The Neumann gap of a polyomino of 24 squares

· · · · A · · ·
· · B C D · · ·
E F G H I J K L
M N O P Q R · ·
S · · · · T U V
· · · · · W X ·

With ∂ψ/∂n = 0 on the boundary of these 24 unit squares, the continuum −∇² has λ₁ = 0. Bound λ₂. Where is its eigenfunction steepest?

Bounds are rounded outwards (lower ones down, upper ones up). Widths come from the printed bounds.

Let m be the mean of ψ on a square. Over adjacent pairs, Σ(m − m′)² ≤ ∫|∇ψ|², and the variance within the squares is at most ∫|∇ψ|²/π². Adding the variances between and within them gives 1/λ₂ ≤ 1/a + 1/π², where a is the gap of the squares' graph Laplacian.

Dropping BG, CH, MN, NO, OP, PQ, QR and WX leaves a tree. Join every pair of squares by its path. By Cauchy–Schwarz, 24/a is at most the largest total length of the paths through one link.

link | smaller side | sizes | each side's summed distances to it | total length
HI | EFGHMNOPS | 9, 15 | 21, 38 | 9×15 + 15×21 + 9×38 = 792
IJ | JKLRTUVWX | 9, 15 | 20, 39 | 9×15 + 15×20 + 9×39 = 786
GH | EFGMNOS | 7, 17 | 13, 54 | 7×17 + 17×13 + 7×54 = 718
JR | RTUVWX | 6, 18 | 11, 57 | 6×18 + 18×11 + 6×57 = 648
FG | EFMNS | 5, 19 | 7, 72 | 5×19 + 19×7 + 5×72 = 588
RT | TUVWX | 5, 19 | 6, 75 | 5×19 + 19×6 + 5×75 = 584
EF | EMS | 3, 21 | 3, 92 | 3×21 + 21×3 + 3×92 = 402
DI | ABCD | 4, 20 | 4, 60 | 4×20 + 20×4 + 4×60 = 400
TU | UVX | 3, 21 | 2, 95 | 3×21 + 21×2 + 3×95 = 390
EM | MS | 2, 22 | 1, 113 | 2×22 + 22×1 + 2×113 = 292
CD | BC | 2, 22 | 1, 81 | 2×22 + 22×1 + 2×81 = 228
JK | KL | 2, 22 | 1, 71 | 2×22 + 22×1 + 2×71 = 208
MS | S | 1, 23 | 0, 135 | 23 + 135 = 158
UV | V | 1, 23 | 0, 117 | 23 + 117 = 140
UX | X | 1, 23 | 0, 117 | 23 + 117 = 140
BC | B | 1, 23 | 0, 103 | 23 + 103 = 126
TW | W | 1, 23 | 0, 99 | 23 + 99 = 122
FN | N | 1, 23 | 0, 97 | 23 + 97 = 120
KL | L | 1, 23 | 0, 93 | 23 + 93 = 116
AD | A | 1, 23 | 0, 83 | 23 + 83 = 106
GO | O | 1, 23 | 0, 83 | 23 + 83 = 106
HP | P | 1, 23 | 0, 73 | 23 + 73 = 96
IQ | Q | 1, 23 | 0, 67 | 23 + 67 = 90

So a ≥ 1/33 and λ₂ ≥ 0.0302. The full Laplacian has the diagonal (1, 2, 3, 3, 2, 3, 4, 4, 4, 3, 2, 1, 3, 3, 3, 3, 3, 3, 1, 3, 3, 1, 2, 2). With 0.095 taken off it, the pivots are 0.905, 1.91, 2.38, 1.38, 1.91, 2.38, 2.81, 2.77, 2.49, 2.50, 1.51, 0.241, 2.24, 1.69, 1.49, 1.19, 0.530, −3.37, 0.759, 2.50, 2.50, 0.506, 1.39, 9.3×10⁻⁵. Only R's is negative, so a > 0.095 and λ₂ ≥ 0.0940. From above, try a bilinear ψ with these corner values:

  ·   ·   ·   ·  −4  −4   ·   ·   ·
  ·   ·  −8  −7  −4  −3   ·   ·   ·
−16 −15 −10  −7  −3   1   6   8   8
−17 −15 −12  −7  −2   4   7   8   8
−18 −17 −12  −7  −1   9  15  21  22
−18 −18   ·   ·   ·  18  19  20  22
  ·   ·   ·   ·   ·  20  20  20   ·

Summed from A to X, ∫|∇ψ|² = (4 + 34 + 76 + 84 + 16 + 106 + 106 + 124 + 178 + 124 + 16 + 0 + 28 + 106 + 150 + 184 + 454 + 384 + 4 + 352 + 112 + 16 + 16 + 4)/6 = 1339/3, ∫ψ² = (508 + 2320 + 1030 + 222 + 8938 + 6136 + 2968 + 874 + 88 + 790 + 1900 + 2304 + 10114 + 7108 + 3324 + 742 + 448 + 2946 + 11344 + 8542 + 12706 + 16264 + 13348 + 14044)/36 = 32252/9 and ∫ψ = 5/4. Without its mean, ψ gives λ₂ ≤ 0.125. On triangles of diameter h, Crouzeix–Raviart elements with Liu's correction, and conforming linear ones, give these lower and upper bounds:

h | edges | lower | upper | width/upper | time
1 | 161 | 0.103 | 0.126 | 18% | 10 ms
1/2 | 610 | 0.1096 | 0.1184 | 7.4% | 30 ms
1/4 | 2372 | 0.1122 | 0.1157 | 3.0% | 60 ms
1/8 | 9352 | 0.1132 | 0.1146 | 1.2% | 0.5 s (also bounding λ₃ to λ₆)

As the last mesh also gives λ₃ ≥ 0.241, the level is simple. An accurate trial state spends these percentages of its kinetic energy in each square, uncertified:

 ·  ·  ·  · <1  ·  ·  ·
 ·  ·  1  2  2  ·  ·  ·
 1  3  4  5  7  5 <1 <1
 1  3  5  7 14 17  ·  ·
<1  ·  ·  ·  · 15  5  1
 ·  ·  ·  ·  ·  1  1  ·

Q, R and T take 46% of it, on 13% of the area.